Ising model on the compressed body-centred tetragonal lattice, with J₁, J₂, J₃, W and h

The infinite compressed body-centred tetragonal lattice consists of the integer points (x, y, z) with all three coordinates even or all odd, with metric R² = 2x² + 2y² + z². Each site has a spin σ = ±1, and H = Σ J σᵢσⱼ + Σ W σᵢσⱼσₖ − Σ h σᵢ, counting each pair once, with couplings labelled by symmetry class. W acts on every image of the triangle (0,0,0), (1,1,1), (0,0,2) (4 per site).

class | R² | example | pairs per site
1 | 4 | (0,0,0) to (0,0,2) | 1
2 | 5 | (0,0,0) to (1,1,1) | 4
3 | 8 | (0,0,0) to (2,0,0) | 2

Bound the ground-state energy per site, E₀, for (J₁, J₂, J₃, W, h) = (10, 2, −4, −1, 10), (−5, 3, 3, 1, 22) and (3, 1, 1, −1, 2).

With spatial averages M = ⟨σ⟩, C = ⟨σᵢσⱼ⟩ and T = ⟨σᵢσⱼσₖ⟩, the energy per site is E = J₁C₁ + 4J₂C₂ + 2J₃C₃ + 4WT − hM. An inequality that holds in every state of a small cluster can be averaged over all the cluster's symmetry images. That makes it a linear constraint on these moments in any configuration, periodic or not. Below, a, b, c, … are the values on a cluster's sites, in order, and brackets give the classes of their pairs. Each step adds a constraint that the last optimum violates, and minimizes E again. The steps were picked from a wider search, with the final certificate known.

For (10, 2, −4, −1, 10), E = −10M + 10C₁ + 8C₂ − 8C₃ − 4T. Term by term, E ≥ −40 at the moments (M, C₁, C₂, C₃, T) = (1, −1, −1, 1, 1).
On the pair a (0,0,0), b (1,1,1) [in class 2], L₁ = ⟨(1−a)(1−b)⟩ = 1 − 2M + C₂ ≥ 0. It was −2 at the last optimum; now linear programming gives E ≥ −30 at (0, −1, −1, 1, 1).
On the triangle a (0,0,0), b (1,1,1), c (0,0,2) [ac in class 1; ab, bc in 2], ⟨(a+b+c)²⟩ = 3 + 2C₁ + 4C₂ ≥ 1, as the sum is odd, so L₂ = 1 + C₁ + 2C₂ ≥ 0. It was −2; now E ≥ −27 at (1/2, −1, 0, 1, 1).
On (0,0,0), (0,0,2) [in class 1], L₃ = ⟨(1−a)(1−b)⟩ = 1 − 2M + C₁ ≥ 0. It was −1; now E ≥ −22 at (0, −1, 0, 1, 1).
On (0,0,0), (1,1,1), (0,0,2) [ac in 1; ab, bc in 2; abc in T], L₄ = ⟨(1−a)(1−b)(1−c)⟩ = 1 − 3M + C₁ + 2C₂ − T ≥ 0. It was −1; now E ≥ −56/3 at (−1/3, −1, 0, 1, 1).
On the sites of L₃, L₅ = ⟨(1+a)(1+b)⟩ = 1 + 2M + C₁ ≥ 0. It was −2/3; now E ≥ −18 at (0, −1, 0, 1, 0).
The certificate is E + 18 = 4L₄ + L₅ + 5(1 + C₁) + 8(1 − C₃), in which no term is negative. From above, a search of periodic cells suggests σ = −1 only where z ≡ 0, 1 mod 4 (4-site cell). Per cell 4 of 4, 8 of 16 and 0 of 8 pairs are antiparallel, which matches the optimum, so E₀ = −18.
Relative to the ordering energy (a uniformly random configuration’s energy minus this one’s), 18, the gap went 122%, 67%, 50%, 22%, 3.7%, 0, and dropping one constraint reopens it to 22% (L₄) or 3.7% (L₅). For general couplings the multipliers are 2J₂ + 4W on L₂, −4W on L₄, (−12W − h)/2 on L₅, (2J₁ − 4J₂ + 12W + h)/2 on (1 + C₁) and −2J₃ on (1 − C₃). Varying h alone, the proof holds for 0 ≤ h ≤ 12.

For (−5, 3, 3, 1, 22), E = −22M − 5C₁ + 12C₂ + 6C₃ + 4T. With L₁ to L₅, E ≥ −27 at (0, 1, −1, −1, −1).
On (0,0,0), (2,0,0), (1,1,1) [ac, bc in 2; ab in 3], (a+b+c)² ≥ 1 gives L₆ = 1 + 2C₂ + C₃ ≥ 0. It was −2; now E ≥ −26 at (1/2, 1, 0, −1, −1).
On (0,0,0), (2,0,0) [in class 3], L₇ = ⟨(1−a)(1−b)⟩ = 1 − 2M + C₃ ≥ 0. It was −1; now E ≥ −67/3 at (1/3, 1, −1/3, −1/3, −1).
On (0,0,0), (1,1,1), (0,0,2) [ac in class 1; abc in T], ⟨(1−a)(1−b)(1+c) + (1+a)(1−b)(1−c)⟩ = 2 − 2M − 2C₁ + 2T, so L₈ = 1 − M − C₁ + T ≥ 0. It was −4/3; now E ≥ −17 at (1/3, 1, −1/3, −1/3, 1/3).
On the tetrahedron a (0,0,0), b (2,0,0), c (1,−1,1), d (1,1,1) [ac, ad, bc, bd in 2; ab, cd in 3], ⟨(a+b+c+d−1)²⟩ = 5 − 8M + 8C₂ + 4C₃ ≥ 1, so L₉ = 1 − 2M + 2C₂ + C₃ ≥ 0. It was −2/3; now E ≥ −14 at (1/2, 1, 0, 0, 1/2).
The certificate is E + 14 = 3L₁ + (3/2)L₇ + 4L₈ + (9/2)L₉ + (1 − C₁). Take σ = −1 only at (0,0,0), with periods (0,0,2), (2,2,0), (2,−2,0) (4-site cell). Per cell 0 of 4, 8 of 16 and 4 of 8 pairs are antiparallel, which matches the optimum, so E₀ = −14.
Relative to the ordering energy, 14, the gap went 93%, 86%, 60%, 21%, 0, and dropping one constraint reopens it to 21% (L₇), 43% (L₈) or 21% (L₉). Dropping just L₁ costs nothing. The simpler choice of σ = −1 only where x ≡ 0 mod 2 (2-site cell) has moments (0, 1, −1, 1, 0), so the certificate's nonzero term is L₇ = 2, and it lies (3/2)·2 = 3 above the lower bound.

For (3, 1, 1, −1, 2), E = −2M + 3C₁ + 4C₂ + 2C₃ − 4T. With L₁ to L₉, E ≥ −37/5 at (−1/5, −3/5, 0, −1, 1).
On the sites of L₄, L₁₀ = ⟨(1+a)(1−b)(1+c)⟩ = 1 + M + C₁ − 2C₂ − T ≥ 0. It was −4/5; now E ≥ −19/3 at (−1/3, −1/3, −1/3, −1/3, 1).
On the sites of L₉, ⟨(a+b+c+d+1)²⟩ = 5 + 8M + 8C₂ + 4C₃ ≥ 1, so L₁₁ = 1 + 2M + 2C₂ + C₃ ≥ 0. It was −2/3; now E ≥ −6 at (0, 0, 0, −1, 1).
On the tetrahedron a (1,1,−1), b (0,0,0), c (2,0,0), d (1,1,1), add these lines, whose means follow the arrows:
  bc → C₃
  −(abd + acd) → −2T
Over 2⁴ states the least sum is −1, so L₁₂ = 1 + C₃ − 2T ≥ 0. It was −2; now E ≥ −5 at (0, −1, 0, −1, 0).
The certificate is E + 5 = (4/3)L₄ + (1/3)L₅ + (2/3)L₁₁ + (4/3)L₁₂ + (4/3)(1 + C₁). Take σ = −1 only where x + y + z ≡ 0, 1 mod 4 (4-site cell). Per cell 4 of 4, 8 of 16 and 8 of 8 pairs are antiparallel, which matches the optimum, so E₀ = −5.
Relative to the ordering energy, 5, the gap went 48%, 27%, 20%, 0, and dropping one constraint reopens it to 20% (L₁₂). Dropping just L₄, L₅ or L₁₁ costs nothing. As C₃ = −1 − (2/3)L₄ − (5/3)L₅ + (2/3)L₁₁ + (1/3)L₁₂ + (7/3)(1 + C₁), and C₃ ≥ −1 always, any configuration within ε of E₀ has −1 ≤ C₃ ≤ −1 + (7/4)ε.

The searches whose results were kept took 0.7 s.